Ground-state bootstrap of coupled anharmonic modes

On the whole of ℝ², with ħ = 1, H = ½(p_x² + p_y²) + V and
  V = 2x² + 0.5x⁴ + 0.5y⁴ + x³y − 0.5xy³.
Bound the ground energy E₀ on both sides.

Bounds, including derived ones, are rounded outwards (lower ones down, upper ones up). Widths and growth factors come from the printed numbers, and keep two significant digits.

The ground state is invariant under (x, y) → (−x, −y). The partial derivatives of V are
  V_x = 2x³ + 3x²y − 0.5y³ + 4x
  V_y = x³ − 1.5xy² + 2y³
Stationarity, ⟨[H, O]⟩ = 0, gives
  O = xp_x: ⟨p_x²⟩ = 2⟨x⁴⟩ + 3⟨x³y⟩ − 0.5⟨xy³⟩ + 4⟨x²⟩
  O = yp_y: ⟨p_y²⟩ = ⟨x³y⟩ − 1.5⟨xy³⟩ + 2⟨y⁴⟩
  O = xp_y − yp_x: ⟨x⁴⟩ − 2⟨x³y⟩ − 4.5⟨x²y²⟩ + 2⟨xy³⟩ + 0.5⟨y⁴⟩ − 4⟨xy⟩ = 0
So E₀ = ⟨ε⟩, with ε = 1.5x⁴ + 3x³y − 1.5xy³ + 1.5y⁴ + 4x².

Every state has ⟨O†O⟩ ≥ 0, and the ground state also has ⟨O†[H, O]⟩ ≥ 0, as O cannot lower its energy. For O = ∂_x + W, with a polynomial W, these are ⟨P⟩ ≥ 0 and ⟨N⟩ ≥ 0, where
  P = xV_x + W² − W_x, N = ½V_xx − 2WV_x + 0.5|∇W|², and likewise in the other variables.

From below:
  O = ∂_x + 2x: P₁ = 2x⁴ + 3x³y − 0.5xy³ + 8x² − 2
  O = ∂_y + 0.9y: P₂ = x³y − 1.5xy³ + 2y⁴ + 0.81y² − 0.9
  ε − 0.5P₁ − 0.5P₂ = 0.5x⁴ + x³y − 0.5xy³ + 0.5y⁴ − 0.405y² + 1.45
This equals 1.33 + vᵀGv, where the positive pivots of G's Gaussian elimination show that it is a sum of squares:
  v = (y², xy, x², 1), G = [0.5, −0.25, −0.254, −0.2025; −0.25, 0.508, 0.5, 0; −0.254, 0.5, 0.5, 0; −0.2025, 0, 0, 0.12], pivots ≈ 0.50, 0.38, 0.0077, 0.0089
Hence E₀ ≥ 1.33.

From above:
  O = ∂_x + 2.5x + 0.1y: N₃ = −10x⁴ − 15.4x³y − 0.6x²y² + 2.5xy³ + 0.1y⁴ − 17x² + 2.2xy + 5.13
  O = ∂_y + 0.1x + 2.2y: N₄ = −0.2x⁴ − 4.4x³y + 0.3x²y² + 6.2xy³ − 8.8y⁴ − 1.5xy + 3y² + 2.425
  −ε − 0.23N₃ − 0.24N₄ = 0.848x⁴ + 1.598x³y + 0.066x²y² − 0.563xy³ + 0.589y⁴ − 0.09x² − 0.146xy − 0.72y² − 1.7619
This equals −2.12 + vᵀGv:
  v = (y², xy, x², 1), G = [0.589, −0.2815, −0.35, −0.36; −0.2815, 0.766, 0.799, −0.073; −0.35, 0.799, 0.848, −0.045; −0.36, −0.073, −0.045, 0.3581], pivots ≈ 0.59, 0.63, 0.0080, 0.019
Hence E₀ ≤ 2.12.

Give weight 1 to x and y and weight 2 to each momentum. Both conditions, for all O up to a total weight, and stationarity, for products of two such O, form a semidefinite program in the moments. Its least and greatest ⟨H⟩ bound E₀, and its duals are checked exactly. The width between the bounds is relative to the zero-point energy, E₀ − min V ≈ 1.61.

constraints | free moments | lower | upper | width | seconds
⟨V⟩ with position moments only | 8 | −0.0001 | none | — | 0.02
weight 2, without ⟨O†[H, O]⟩ ≥ 0 | 7 | 1.34 | none | — | 0.02
weight 2 (8 operators) | 7 | 1.34 | 2.08 | 0.46 | 0.04
weight 3 (16 operators) | 15 | 1.6032 | 1.632 | 0.018 | 0.07
weight 4 (30 operators) | 24 | 1.605482 | 1.60593 | 2.8×10⁻⁴ | 0.1
weight 5 (50 operators) | 39 | 1.60549473 | 1.60549543 | 4.3×10⁻⁷ | 0.6
weight 6 (80 operators) | 55 | 1.60549475 | 1.60549477 | 1.2×10⁻⁸ | 2

Trial states give E₀ ≤ 1.6096 (Hartree product) and E₀ ≤ 1.60549476 (44 oscillator states a variable). The bootstrap's upper bound passes the first at weight 4.

With constraints left out at weight 4, each bound's distance from the opposite end of the best interval, [1.60549475, 1.60549476], grows by the factor in brackets:

restriction | lower | upper
no product of two momenta | 1.605401 (×7.3) | 1.60595 (×1.0)
⟨O†O⟩ only without momenta | 1.33 (×22000) | 1.667 (×140)
⟨O†O⟩ only to weight 3 | 1.6033 (×170) | 1.6140 (×20)
no O of weight 4 acts on x | 1.60503 (×36) | 1.6148 (×21)
no O of weight 4 acts on y | 1.6035 (×160) | 1.629 (×54)

The same constraints bound other means. The further columns are uncertified.

mean of | certified at weight 4 | a loose optimum at weight 2, without ⟨O†[H, O]⟩ ≥ 0 | Hartree product state
x² | [0.22050, 0.22058] | 0.2513 | 0.22
y² | [0.3625, 0.3639] | 0.55 | 0.36
xy | [−0.00683, −0.00667] | 0.0019 | 0 within 10⁻⁴
x⁴ | [0.14211, 0.14223] | 0.2003 | 0.14
p_x² | [1.14008, 1.14026] | 1.00 | 1.15

The loose optimum has ⟨x⁴⟩/⟨x²⟩² = 3.17, while the true ratio is in [2.920, 2.926]. The covariance of x and y is in [−0.00683, −0.00667], so they are anticorrelated. The variance of y is at least 0.362, so the dipole sum rule makes its polarizability at least 4 × 0.362² ≥ 0.524.